The second gap of the optical superlattice −4 cos 8x + 5 cos 10x

An atom on the infinite line has H = −d²/dx² + V with V = −4 cos 8x + 5 cos 10x, of period π, in recoil units. Bound the gap between bands 2 and 3.

Bounds are rounded outwards (lower ones down, upper ones up). Percentages, and bounds on the gap for this V, come from the printed numbers.

V is even, so by Floquet theory gap n lies between the levels aₙ and bₙ that grow out of cos nx and sin nx. Here they are a₂ and b₂, of period π. Adding the amplitudes gives V ≥ v = −9.

a₂ is the second level among 1, cos 2x, cos 4x, …, where
V × 1 = −4 cos 8x + 5 cos 10x
V cos 2x = −2 cos 6x + 2.5 cos 8x − 2 cos 10x + 2.5 cos 12x
V cos 4x = −2 cos 4x + 2.5 cos 6x − 2 cos 12x + 2.5 cos 14x
V cos 6x = −2 cos 2x + 2.5 cos 4x − 2 cos 14x + 2.5 cos 16x
V cos 8x = −2 + 2.5 cos 2x − 2 cos 16x + 2.5 cos 18x
Twice the mean of f(H − E)g, for f and g up to cos 8x, is the matrix

  [−2E, 0, 0, 0, −4]
  [0, 4 − E, 0, −2, 2.5]
  [0, 0, 14 − E, 2.5, 0]
  [0, −2, 2.5, 36 − E, 0]
  [−4, 2.5, 0, 0, 64 − E]

At E = 3.78 its pivots in Gaussian elimination (exact in sign) are −7.56, 0.220, 10.2, 13.4 and −4.54. As two are negative, min–max gives a₂ < 3.78. On the omitted waves H − E ≥ q² + v − E, where q ≥ 10 is the wave number. So the Schur complement is at least the matrix minus Σ uuᵀ/(q² + v − E), with u each wave's column of couplings. For the lower bound take E = 3.68:

omitted | u | denominator
cos 10x | (5, −2, 0, 0, 0) | 100 − 9 − 3.68 = 87.32
cos 12x | (0, 2.5, −2, 0, 0) | 144 − 9 − 3.68 = 131.32
cos 14x | (0, 0, 2.5, −2, 0) | 196 − 9 − 3.68 = 183.32
cos 16x | (0, 0, 0, 2.5, −2) | 256 − 9 − 3.68 = 243.32
cos 18x | (0, 0, 0, 0, 2.5) | 324 − 9 − 3.68 = 311.32

The entries that change are
(1, 1): −7.36 − 25/87.32 ≈ −7.6463
(1, 2): 0 + 10/87.32 ≈ 0.1145
(2, 2): 0.32 − 4/87.32 − 6.25/131.32 ≈ 0.2266
(2, 3): 0 + 5/131.32 ≈ 0.0381
(3, 3): 10.32 − 4/131.32 − 6.25/183.32 ≈ 10.2554
(3, 4): 2.5 + 5/183.32 ≈ 2.5273
(4, 4): 32.32 − 4/183.32 − 6.25/243.32 ≈ 32.2725
(4, 5): 0 + 5/243.32 ≈ 0.0205
(5, 5): 60.32 − 4/243.32 − 6.25/311.32 ≈ 60.2835

The pivots become −7.65, 0.228, 10.2, 14.0 and 3.13. As only one is negative, a₂ ≥ 3.68.

b₂ is the lowest level among sin 2x, sin 4x, sin 6x, …, where
V sin 2x = 2 sin 6x − 2.5 sin 8x − 2 sin 10x + 2.5 sin 12x
V sin 4x = 2 sin 4x − 2.5 sin 6x − 2 sin 12x + 2.5 sin 14x
V sin 6x = 2 sin 2x − 2.5 sin 4x − 2 sin 14x + 2.5 sin 16x
V sin 8x = −2.5 sin 2x − 2 sin 16x + 2.5 sin 18x
V sin 10x = −2 sin 2x − 2 sin 18x + 2.5 sin 20x
Up to sin 10x the matrix is

  [4 − E, 0, 2, −2.5, −2]
  [0, 18 − E, −2.5, 0, 0]
  [2, −2.5, 36 − E, 0, 0]
  [−2.5, 0, 0, 64 − E, 0]
  [−2, 0, 0, 0, 100 − E]

At E = 3.73 its pivots are 0.270, 14.3, 17.0, 17.0 and −2.15. As one is negative, b₂ < 3.73. For the lower bound take E = 3.68:

omitted | u | denominator
sin 12x | (2.5, −2, 0, 0, 0) | 144 − 9 − 3.68 = 131.32
sin 14x | (0, 2.5, −2, 0, 0) | 196 − 9 − 3.68 = 183.32
sin 16x | (0, 0, 2.5, −2, 0) | 256 − 9 − 3.68 = 243.32
sin 18x | (0, 0, 0, 2.5, −2) | 324 − 9 − 3.68 = 311.32
sin 20x | (0, 0, 0, 0, 2.5) | 400 − 9 − 3.68 = 387.32

The entries that change are
(1, 1): 0.32 − 6.25/131.32 ≈ 0.272406
(1, 2): 0 + 5/131.32 ≈ 0.038075
(2, 2): 14.32 − 4/131.32 − 6.25/183.32 ≈ 14.255447
(2, 3): −2.5 + 5/183.32 ≈ −2.472725
(3, 3): 32.32 − 4/183.32 − 6.25/243.32 ≈ 32.272494
(3, 4): 0 + 5/243.32 ≈ 0.020549
(4, 4): 60.32 − 4/243.32 − 6.25/311.32 ≈ 60.283485
(4, 5): 0 + 5/311.32 ≈ 0.016061
(5, 5): 96.32 − 4/311.32 − 6.25/387.32 ≈ 96.291015

The pivots become 0.272, 14.3, 17.1, 17.4 and 1.29. As none is negative, b₂ ≥ 3.68.

So −0.05 ≤ a₂ − b₂ ≤ 0.1, which leaves even its sign open. With other numbers of waves in each sector:

waves | b₂ | a₂ | uncertainty/gap | time
2 | [3.60, 4.01] | [3.62, 4.01] | 1.0×10⁴% | 2 ms
3 | [3.65, 3.88] | [3.61, 4.01] | 7906% | 2 ms
4 | [3.676, 3.771] | [3.66, 3.88] | 3953% | 2 ms
5 | [3.680, 3.730] | [3.684, 3.774] | 1757% | 2 ms
6 | [3.68363, 3.68396] | [3.688, 3.738] | 632% | 2 ms
7 | [3.68364, 3.68392] | [3.69160, 3.69208] | 9.5% | 2 ms
8 | [3.683650, 3.683687] | [3.69161, 3.69193] | 4.5% | 2 ms
9 | [3.683650, 3.683675] | [3.691618, 3.691700] | 1.3% | 2 ms
10 | [3.6836514, 3.6836556] | [3.691620, 3.691643] | 0.34% | 2 ms
11 | [3.68365148, 3.68365152] | [3.6916204, 3.6916252] | 0.061% | 3 ms
12 | [3.68365148, 3.68365150] | [3.69162054, 3.69162060] | 0.0010% | 2 ms

The gap therefore lies in [0.00796904, 0.00796912]. Against a₂ ≈ 3.69162, the upper bound from five waves, 3.77324, is 0.08162 too high and the lower one, 3.68499, is 0.00663 too low. Using the smallest denominator throughout would leave it 0.03184 too low. Aronszajn's projection of V − v on the same waves leaves it 0.00438 too low.

No sum of the steps 8 and 10 takes wave number −2 to 2, so this gap opens only through scattering that includes a backward step.

Changing one amplitude:

amplitude of cos 10x | a₂ − b₂
−5 | [0.00796, 0.00797]
0 | 0, as the period shortens
2.5 | [0.00199, 0.00200]
5 | [0.00796, 0.00797]
10 | [0.0315, 0.0316]
15 | [0.0696, 0.0697]